Error bounds on the dipole moment μ_z of AuCN

AuCN is linear, in the order Au–C–N along z. It has Au–C = 1.94 Å and C–N = 1.16 Å. Ĥ is the Coulomb Hamiltonian of 10 electrons (22 more are frozen) in 9 orbitals: 1δ⁴ 3π⁴ 8σ² of Hartree–Fock (RHF) in def2-TZVP (whose core potential replaces a further 60 electrons, not counted in the labels), and the span of their 4 most occupied MP2 natural virtuals. Its rounded integrals define a finite-basis problem, not the continuum one. Energies are in mEh, with totals counted from E(RHF) = −227.125 Eh. The Fock levels are 1δ −523, 3π −429, 8σ −429, 4π 345 and 5π 695. Percentages are uncertified weights of vectors in excitations i → a of the RHF determinant (only the largest are listed).

ψ is the lowest of 1374 ¹A₁ states (in C₂v), and A is the dipole moment μ_z, Σqz over all charges q, about the centre of nuclear charge (in D). Operators are projected on these states. Enclose ⟨A⟩ in ψ from the means E, a and standard deviations σ, Δ of Ĥ, A in trial states φ: Ritz vectors in the Hartree–Fock determinant's Krylov spaces. A sharp floor under the second level may be used. Bounds are rounded outwards. Widths are taken from the printed bounds; other table entries, intermediate steps and diagnostics use unrounded values.

As an exception, ratios quoted in the text come from the printed numbers. Bounds on sin θ and the margin after ± are rounded up, and the worst-case cos θ down.

The one-electron matrix of A has the rounded eigenvalues −12.6 (×2), −6.71 (×2), −1.34, 0.56 (×2), 1.76 (×2), and the frozen electrons add 25.15. Filling the unrounded ones from either end with 5 pairs gives A₋ = −54.8 ≤ A ≤ A₊ = 31.8. Shell by shell, RHF gives 25.149 (frozen electrons) + 4×1.761 (1δ) − 4×9.254 (3π) − 2×1.340 (8σ) ≈ −7.5. The determinant's Δ² = 4×3.07² (3π → 4π) + … ≈ 6.14², and its σ² = 328² is 69% 3π² → 4π², 8.2% 3π² → 4π 5π and 6.7% 1δ 8σ → 5π². The second ¹A₁ level (97% 3π → 4π), rounded down, is β = 339. A verified Cholesky factorization of Ĥ − β plus a rank-one term proves that only ψ lies below it (this step needs the whole matrix, and is not timed below).

Write ψ = φ cos θ + χ sin θ, with χ ⊥ φ. Any admixture of levels above β adds to the spread of φ's energy, so (Temple, Eckart) tan θ ≤ σ/(β − E), which for Krylov 2 is 95.12/(339 + 72.1): at worst, sin θ = 0.2255 and cos θ = 0.9742. If B ⪰ 0 has mean b in φ, Cauchy–Schwarz gives ⟨B⟩ ≥ ⟨ψ|B|φ⟩²/b ≥ (b cos θ − Δ sin θ)²/b for a positive bracket (Weinhold). Here a = −7.55 and Δ = 4.936. For B = A + 54.8 the bracket is 47.25×0.9742 − 4.936×0.2255 = 44.92, so ⟨A⟩ ≥ −54.8 + 44.92²/47.25 ≈ −12.1. For B = 31.8 − A the bracket is 39.35×0.9742 − 4.936×0.2255 = 37.22, so ⟨A⟩ ≤ 31.8 − 37.22²/39.35 ≈ −3.4. Without Δ, the bound a ± (A₊ − A₋) sin θ = −7.55 ± 19.6 is 4.5 times as wide.

The same steps for each trial state, with the milliseconds taken to find it, give:
φ | dimension | ms | E | σ | a | Δ | sin θ ≤ | lower | upper
RHF | 1 | <0.1 | 0.0 | 328 | −7.51 | 6.14 | 0.696 | −36.2 | 17.2
Krylov 2 | 2 | 2 | −72.1 | 95.1 | −7.55 | 4.94 | 0.226 | −12.1 | −3.4
Krylov 4 | 4 | 4 | −76.8 | 18.2 | −7.58 | 4.73 | 0.0437 | −8.08 | −7.09
Krylov 6 | 6 | 6 | −77.0 | 6.44 | −7.59 | 4.73 | 0.0155 | −7.75 | −7.43
Krylov 8 | 8 | 7 | −77.0 | 1.46 | −7.590 | 4.74 | 0.00351 | −7.625 | −7.556
Krylov 12 | 12 | 11 | −77.0 | 0.151 | −7.5909 | 4.74 | 0.000364 | −7.5944 | −7.5874
Krylov 16 | 16 | 14 | −77.0 | 0.00590 | −7.59091 | 4.74 | 1.42×10⁻⁵ | −7.59105 | −7.59077

The RHF value, −7.507175, is first excluded by Krylov 8, and Krylov 16 proves that correlation in this space lowers ⟨A⟩ by 0.08359 to 0.08388 D. ⟨A⟩ is negative, as Krylov 2 is the first to prove, so that the N end is the negative one. The width at Krylov 16 is 0.33% of 0.0837, the distance from RHF's −7.5072 to the uncertified true −7.5909.

Diagonalization (uncertified) gives E₀ = −76.97 and ⟨A⟩ = −7.590918, and locates the slack. For some of the trial states, the table compares the bound on sin θ that an exact E₀ would allow with the true value, and then shows what the error χ is made of and how much it changes ⟨A⟩:
φ | E − E₀ | Eckart's √((E − E₀)/(β − E₀)) | true sin θ | χ | unsigned cosine of χ and (A − a)φ | linear term, sin 2θ ⟨χ, Aφ⟩ | ⟨A⟩ − a
Krylov 2 | 4.9 | 0.11 | 0.060 | 61% doubles | 0.070 | −0.041 | −0.042
Krylov 4 | 0.22 | 0.024 | 0.015 | 91% doubles | 0.095 | −0.014 | −0.014
Krylov 6 | 0.016 | 0.0063 | 0.0033 | 75% doubles | 0.089 | −0.0028 | −0.0028
Krylov 8 | 0.00084 | 0.0015 | 0.00078 | 84% doubles | 0.074 | −0.00055 | −0.00055

At Krylov 4, the bound on sin θ is 2.9 times the truth: it allows for an error only 416 above E₀, while the root-mean-square excitation is 1180. For Krylov 4, (A − a)φ is 90% singles and χ mainly doubles, and taking the two as parallel overstates the linear term 11-fold.

With Krylov 16's sin θ ≤ 1.42×10⁻⁵, other observables are bounded too:
observable | range | RHF | a | Δ | lower | upper
number of promoted electrons, the total occupation of the orbitals that RHF leaves empty | [0, 8] | 0 | 0.113452 | 0.474 | 0.113438 | 0.113466
electron repulsion, Σ1/r_ij over pairs of the 10 active electrons (in Eh) | [13.75, 19.27] | 15.9153 | 15.780895 | 0.361 | 15.780885 | 15.780906